A renormalized lower bound for the XXZ chain with second-neighbour Ising bonds

Each site n ∈ ℤ has a spin ½, with Pauli matrices Xₙ, Yₙ, Zₙ, and

H = Σₙ [XₙXₙ₊₁ + YₙYₙ₊₁ + 0.5 ZₙZₙ₊₁ + 0.25 ZₙZₙ₊₂].

Bound the ground-state energy per site, e, by consistent marginals that a matrix-product tensor compresses.

Bounds are rounded outwards (lower ones down, upper ones up). Gaps come from the printed numbers.

Turning every second spin by π about y makes the summand −XₙXₙ₊₁ + YₙYₙ₊₁ − 0.5 ZₙZₙ₊₁ + 0.25 ZₙZₙ₊₂, and all below is in that frame. Take the matrix-product state with A(↑) = [[5, 3], [3, −1]] and A(↓) = [[5, −3], [−3, −1]]. On the entries 11, 12, 22 of a symmetric M, its transfer map M → ΣAMAᵀ is [[50, 0, 18], [0, 8, 0], [18, 0, 2]], with leading eigenvalue 56. Contracting with the fixed point [[0.750, 0], [0, 0.250]] (shown rounded) on both sides gives ⟨XₙXₙ₊₁⟩ = 0.6418, ⟨YₙYₙ₊₁⟩ = −0.5878, ⟨ZₙZₙ₊₁⟩ = 0.4500 and ⟨ZₙZₙ₊₂⟩ = 0.0643, so e ≤ −1.4385. Bond dimension χ = 48 gives e ≤ −1.4843. The best product state found has −1.0000, which puts the correlation energy at about 0.4843. Gaps to −1.4843, in brackets below, are fractions of that.

Minimizing the energy over density matrices of a window whose left and right marginals agree gives e ≥ −1.665 on 3 sites (37%), −1.665 on 4 (37%), −1.561 on 5 (16%), −1.561 on 6 (16%), −1.527 on 7 (8.8%) and −1.527 on 8 (8.8%), the last in 9 s.

Beyond six sites, keep only ω = (1⊗W⊗1)ρ(1⊗W⊗1)ᵀ, of side 4χ², where W sends the inner spins to the product of their matrices: ↑↑ → [[34, 12], [12, 10]], ↑↓ → [[16, −18], [18, −8]], ↓↑ → [[16, 18], [−18, −8]], ↓↓ → [[34, −12], [−12, 10]], and so on. If R and L multiply in one more spin's matrix on the right and on the left, the next length's ω′ ⪰ 0 has tr_right ω′ = (1⊗R)ω(1⊗R)ᵀ and tr_left ω′ = (L⊗1)ω(L⊗1)ᵀ. The state is also averaged over the rotation by π about z and the rotation by π about x, which the six-site ρ must respect. The true state meets all these conditions whatever the tensor, so each entry below is a lower bound on e. A column ends when it stalls, closes the gap or reaches a preset length.

sites | side of ρ | the tensor above | a χ = 3 tensor with energy −1.4749 | a χ = 4 tensor with energy −1.4790
8 | 256 | −1.527 (8.8%), 0.08 s | −1.527 (8.8%), 0.2 s | −1.527 (8.8%), 2 s
12 | 4096 | −1.512 (5.7%), 0.1 s | −1.504 (4.1%), 0.9 s | −1.503 (3.9%), 14 s
16 | 65536 | −1.510 (5.3%), 0.2 s | −1.497 (2.6%), 2 s | −1.496 (2.4%), 23 s
24 | 2²⁴ | −1.509 (5.1%), 0.4 s | −1.4924 (1.7%), 3 s | −1.4901 (1.2%), 52 s
32 | 2³² | not run | −1.4918 (1.5%), 4 s | not run

Compression leaves a gap of 0.0058 at best in this table, 7.4 times smaller than the 0.0427 of eight full sites. A random χ = 2 tensor gives −1.513 (5.9%) on 12 sites. Altogether −1.4901 ≤ e ≤ −1.4843. The lower bound comes from the table's entry for 24 sites and χ = 4, and the upper from the state with χ = 48, by separate certificates that are not printed.

uncertified mean, in the turned frame | optimum on 24 sites, χ = 4 | a trial state of large χ
XₙXₙ₊₁ | 0.6357 | 0.6338
YₙYₙ₊₁ | −0.6353 | −0.6326
ZₙZₙ₊₁ | 0.4467 | 0.4447
ZₙZₙ₊₂ | 0.0174 | 0.0179